Contact wells on a network of wires

(a) A network has the vertices A, B, C, D, wires of lengths AB = 1, AC = 1, AD = 1 and BC = 1, and two infinite leads at A, one infinite lead at B, one infinite lead at C and one infinite lead at D. A continuous ψ on it has the energy ∫ψ′² − Σgᵢψ(i)², with g = (3/2, 1, −1/2, 1/2) at the vertices. Enclose the lowest energy E₀.
(b) As in (a), with g = (3/2, 2, −1/2, 1/2).
(c) As in (a), with g = (3/2, 3, −1/2, 1/2).

Bounds are rounded outwards (lower ones down, upper ones up). Gaps and percentages come from the rounded numbers as printed.

(a) At fixed values v on the wells, the least ∫(ψ′² + κ²ψ²) is κv·Mv. A stretch of length L adds coth κL to M's diagonal at both ends and −1/sinh κL between them, and a half-line adds 1. So E₀ ≥ −κ² exactly when κM − diag g ≥ 0, and as no off-diagonal entry is positive it is enough that κ(Mv)ᵢ ≥ gᵢvᵢ for one positive v. Rational e^κ makes M rational.

κ = ln 2 gives (coth, 1/sinh) = (5/3, 4/3) for L = 1. With v = (1, 1, 1, 1),
  3 ln 2 ≥ 3/2, as (Mv)₁ = 7 − 4/3 − 4/3 − 4/3 = 3
  (5/3) ln 2 ≥ 1, as (Mv)₂ = −4/3 + 13/3 − 4/3 = 5/3
  (5/3) ln 2 ≥ −1/2, as (Mv)₃ = −4/3 − 4/3 + 13/3 = 5/3
  (4/3) ln 2 ≥ 1/2, as (Mv)₄ = −4/3 + 8/3 = 4/3
so E₀ ≥ −ln²2 > −0.481.

κ = ln(8/5) gives (coth, 1/sinh) = (89/39, 80/39) for L = 1. With v = (3, 3, 2, 3),
  (395/39) ln(8/5) ≥ 9/2, as (Mv)₁ = 345/13 − 80/13 − 160/39 − 80/13 = 395/39
  (251/39) ln(8/5) ≥ 3, as (Mv)₂ = −80/13 + 217/13 − 160/39 = 251/39
  −(46/39) ln(8/5) ≥ −1, as (Mv)₃ = −80/13 − 80/13 + 434/39 = −46/39
  (48/13) ln(8/5) ≥ 3/2, as (Mv)₄ = −80/13 + 128/13 = 48/13
so E₀ ≥ −ln²(8/5) > −0.221.

κ = ln(3/2) gives (coth, 1/sinh) = (13/5, 12/5) for L = 1. Then v = (2, 2, 1, 2) has Mv = (38/5, 26/5, −17/5, 12/5), and κv·Mv = (76/5 + 52/5 − 17/5 + 24/5) ln(3/2) < 6 + 4 − 1/2 + 2 = Σgv². So E₀ ≤ −ln²(3/2) < −0.164.

So −0.221 ≤ E₀ ≤ −0.164, a gap of 30% of |E₀|. Numerically (uncertified) E₀ ≈ −0.1883. On the same scale the lower bounds −0.481 and −0.221 miss it by 155% and 17%, and the upper by 13%.

(b) κ = ln 3 gives (coth, 1/sinh) = (5/4, 3/4) for L = 1. With v = (1, 1, 1, 1),
  (7/2) ln 3 ≥ 3/2, as (Mv)₁ = 23/4 − 3/4 − 3/4 − 3/4 = 7/2
  2 ln 3 ≥ 2, as (Mv)₂ = −3/4 + 7/2 − 3/4 = 2
  2 ln 3 ≥ −1/2, as (Mv)₃ = −3/4 − 3/4 + 7/2 = 2
  (3/2) ln 3 ≥ 1/2, as (Mv)₄ = −3/4 + 9/4 = 3/2
so E₀ ≥ −ln²3 > −1.207.

κ = ln 2 gives (coth, 1/sinh) = (5/3, 4/3) for L = 1. With v = (4, 7, 3, 3),
  (32/3) ln 2 ≥ 6, as (Mv)₁ = 28 − 28/3 − 4 − 4 = 32/3
  21 ln 2 ≥ 14, as (Mv)₂ = −16/3 + 91/3 − 4 = 21
  −(5/3) ln 2 ≥ −3/2, as (Mv)₃ = −16/3 − 28/3 + 13 = −5/3
  (8/3) ln 2 ≥ 3/2, as (Mv)₄ = −16/3 + 8 = 8/3
so E₀ ≥ −ln²2 > −0.481.

κ = ln(9/5) gives (coth, 1/sinh) = (53/28, 45/28) for L = 1. Then v = (1, 2, 1, 1) has Mv = (5/4, 89/14, −1/28, 9/7), and κv·Mv = (5/4 + 89/7 − 1/28 + 9/7) ln(9/5) < 3/2 + 8 − 1/2 + 1/2 = Σgv². So E₀ ≤ −ln²(9/5) < −0.345.

So −0.481 ≤ E₀ ≤ −0.345, a gap of 34% of |E₀|. Numerically (uncertified) E₀ ≈ −0.4048. On the same scale the lower bounds −1.207 and −0.481 miss it by 198% and 19%, and the upper by 15%.

(c) κ = ln 4 gives (coth, 1/sinh) = (17/15, 8/15) for L = 1. With v = (1, 1, 1, 1),
  (19/5) ln 4 ≥ 3/2, as (Mv)₁ = 27/5 − 8/15 − 8/15 − 8/15 = 19/5
  (11/5) ln 4 ≥ 3, as (Mv)₂ = −8/15 + 49/15 − 8/15 = 11/5
  (11/5) ln 4 ≥ −1/2, as (Mv)₃ = −8/15 − 8/15 + 49/15 = 11/5
  (8/5) ln 4 ≥ 1/2, as (Mv)₄ = −8/15 + 32/15 = 8/5
so E₀ ≥ −ln²4 > −1.922.

κ = ln(8/3) gives (coth, 1/sinh) = (73/55, 48/55) for L = 1. With v = (1, 3, 1, 1),
  (89/55) ln(8/3) ≥ 3/2, as (Mv)₁ = 329/55 − 144/55 − 48/55 − 48/55 = 89/55
  (507/55) ln(8/3) ≥ 9, as (Mv)₂ = −48/55 + 603/55 − 48/55 = 507/55
  (9/55) ln(8/3) ≥ −1/2, as (Mv)₃ = −48/55 − 144/55 + 201/55 = 9/55
  (16/11) ln(8/3) ≥ 1/2, as (Mv)₄ = −48/55 + 128/55 = 16/11
so E₀ ≥ −ln²(8/3) > −0.963.

κ = ln(5/2) gives (coth, 1/sinh) = (29/21, 20/21) for L = 1. Then v = (1, 3, 1, 0) has Mv = (7/3, 197/21, −1/21, −20/21), and κv·Mv = (7/3 + 197/7 − 1/21) ln(5/2) < 3/2 + 27 − 1/2 = Σgv². So E₀ ≤ −ln²(5/2) < −0.839.

So −0.963 ≤ E₀ ≤ −0.839, a gap of 14% of |E₀|. Numerically (uncertified) E₀ ≈ −0.8839. On the same scale the lower bounds −1.922 and −0.963 miss it by 117% and 8.9%, and the upper by 5.1%.